Density-matrix conditions for the dication of o-divinylbenzene in the Pariser–Parr–Pople model

The neutral parent is C₁₀H₁₀, with the SMILES C=Cc1ccccc1C=C. Its 10 carbons, numbered in that order, have one π orbital each, and the 10 bonds are 1–2–…–10 and 3–8. The Hamiltonian is H = −Σ tᵢⱼhᵢⱼ + U Σ nᵢ↑nᵢ↓ + Σ Vᵢⱼ(nᵢ − 1)(nⱼ − 1), where hᵢⱼ = Σσ (c†ᵢσ cⱼσ + h.c.) hops along a bond. The hopping tᵢⱼ is 2.6 eV on 1–2 and 9–10, 2.2 eV on 2–3 and 8–9, and 2.4 eV on the other bonds, with U = 11.26 eV. The geometry is idealized as flat, with bonds of 1.4 Å, regular rings, radial bonds from the rings and 120° angles in the chains; 1–2–3–8 and 3–8–9–10 are trans. The last sum has each pair of atoms once. At r Å apart, Vᵢⱼ is Ohno's form U/√(1 + (Ur/14.4)²) rounded to 0.01 eV, which at the shortest distances gives 7.59 eV at 1.40 Å, 5.25 eV at 2.425 Å and 4.68 eV at 2.80 Å.

We bound E₀, the lowest energy of this finite lattice model with eight π electrons and any spin, by minimizing ⟨H⟩ under conditions that every two-electron density matrix obeys. The dual solutions are verified in interval arithmetic.

Bounds are rounded outwards (lower ones down, upper ones up). Gaps, gains and their percentages come from the printed numbers.

The Hückel levels are ±5.318, ±3.404, ±3.399, ±2.019 and ±1.505 eV, so eight free electrons close a shell below a gap of 0.514 eV. The best determinant found, which breaks spin symmetry with |n↑ − n↓| up to 0.38, gives E₀ ≤ −18.973 eV and a Lanczos vector of spin 0 over 44,100 determinants gives E₀ ≤ −19.996 eV, a correlation energy of 1.023 eV.

Averaged over spin rotations and the symmetry (1↔10, 2↔9, 3↔8, 4↔7, 5↔6), the one- and two-electron density matrices have 1355 distinct entries, which fix ⟨H⟩ and are tied by ⟨Σnᵢ⟩ = 8 and ⟨c†c(Σnᵢ − 8)⟩ = 0. Condition D asks for ⟨A†A⟩ ≥ 0 for every combination A of products cc, which gives blocks of 55 singlet and 45 triplet pairs. Alone, it lets all 28 electron pairs take the ground state of two electrons with the one-body terms divided by 7, after the products of charges are expanded. That energy is at least −10.1449 eV for a singlet and −10.1027 eV for a triplet, so E₀ ≥ 222.47 + 28×(−10.1449) = −61.5872 eV. This puts 4.10 electrons in one orbital.

Q does the same for c†c†, and G for c†c less a constant, with 100 charge and 100 spin operators. T1 and T2 ask for ⟨A†A + AA†⟩ ≥ 0 with A made of ccc or of c†cc, in which three-electron terms cancel. Here their terms lie on at most two atoms or on one of the 12 connected triples. Symmetry splits the blocks further.

conditions | largest block | seconds | E₀ ≥ | gap/correlation energy
DQ | 30 | 2.0 | −39.442 | 1901%
DG | 50 | 6.6 | −20.797 | 78%
DQG | 50 | 7.7 | −20.525 | 52%
DQG + T1 | 57 | 9.6 | −20.444 | 44%
DQG + T2 terms within a bond | 50 | 8.0 | −20.525 | 52%
DQG + T2 terms on any two atoms | 140 | 11 | −20.514 | 51%
DQG + T1 + T2 | 176 | 21 | −20.376 | 37%

The optima found violate the missing conditions by these lowest eigenvalues, for A with a unit vector of coefficients over distinct products of spin orbitals.

optimum | Q (singlet, triplet) | G (charge, spin) | T1 (spin ½, 3/2) | T2 (spin ½, 3/2)
D | −1.9, −1.9 | −7.8, −12 | −1.7, −0.76 | −6.3, −6.3
DQ | imposed | −2.8, −1.8 | −0.49, −0.27 | −2.6, −1.0
DG | −0.16, −0.032 | imposed | −0.061, ≥ 0 | −0.059, −0.0063
DQG | imposed | imposed | −0.011, ≥ 0 | −0.011, −0.0060
DQG + T1 | imposed | imposed | imposed | −0.0067, −0.0050

A most violated T2 operator at the DQG optimum has 15%, 57% and 28% of its weight on one, two and three atoms. Of the 0.149 eV that T1 and T2 gain together, T1 alone brings 54% and T2 within bonds 0%. Taking one block out of DQG lowers its unrounded bound (in eV) by 15.252 for G's charge block, 0.367 for D's singlets, 0.306 for G's spin block, 0.235 for Q's singlets, 0.150 for D's triplets and 0.001 for Q's triplets. Some of the uncertified optimal moments compare with the symmetry-averaged trial state's as follows.

moment | DQ | DQG | all five | trial state
⟨n₁⟩ | 0.894 | 0.558 | 0.549 | 0.521
⟨n₂⟩ | 0.886 | 0.870 | 0.869 | 0.882
⟨n₃⟩ | 0.717 | 0.903 | 0.905 | 0.872
⟨n₄⟩ | 0.749 | 0.875 | 0.885 | 0.942
⟨n₅⟩ | 0.755 | 0.794 | 0.792 | 0.783
⟨n₁↑n₁↓⟩ | 0.0002 | 0.018 | 0.021 | 0.021
⟨n₂↑n₂↓⟩ | 0.0002 | 0.145 | 0.154 | 0.165
⟨n₃↑n₃↓⟩ | 0.0005 | 0.154 | 0.168 | 0.165
⟨n₄↑n₄↓⟩ | 0.0002 | 0.120 | 0.134 | 0.181
⟨n₅↑n₅↓⟩ | 0.0001 | 0.094 | 0.100 | 0.101
⟨h₁₂⟩ | 0.217 | 1.248 | 1.255 | 1.254
⟨h₂₃⟩ | 0.331 | 1.087 | 1.095 | 1.130
⟨h₃₄⟩ | 0.464 | 1.055 | 1.075 | 1.126
⟨h₃₈⟩ | 0.220 | 0.766 | 0.770 | 0.634
⟨h₄₅⟩ | 0.411 | 1.212 | 1.232 | 1.341
⟨S₁·S₂⟩ | −0.0001 | −0.169 | −0.162 | −0.153
⟨S₂·S₃⟩ | −0.001 | −0.175 | −0.156 | −0.152
⟨S₃·S₄⟩ | −0.002 | −0.173 | −0.166 | −0.153
⟨S₃·S₈⟩ | −0.003 | −0.096 | −0.085 | −0.042
natural occupation 3 | 1.000 | 1.903 | 1.906 | 1.919
natural occupation 4 | 1.000 | 1.447 | 1.484 | 1.696
natural occupation 5 | 1.000 | 0.568 | 0.547 | 0.320
natural occupation 6 | 0.975 | 0.065 | 0.056 | 0.054

As the electron number N varies, the first three rungs give these lower bounds.

N | best determinant | trial spin | E₀ ≤ | DQ | DG | DQG | last gap/correlation energy
8 | −18.973 | 0 | −19.996 | −39.442 | −20.797 | −20.525 | 52%
9 | −22.659 | 1/2 | −23.836 | −51.793 | −24.627 | −24.389 | 47%
10 | −21.266 | 0 | −22.706 | −58.941 | −22.966 | −22.926 | 15%
11 | −11.399 | 1/2 | −12.576 | −40.533 | −13.560 | −13.129 | 47%
12 | 3.547 | 0 | 2.524 | −16.922 | 1.364 | 1.995 | 52%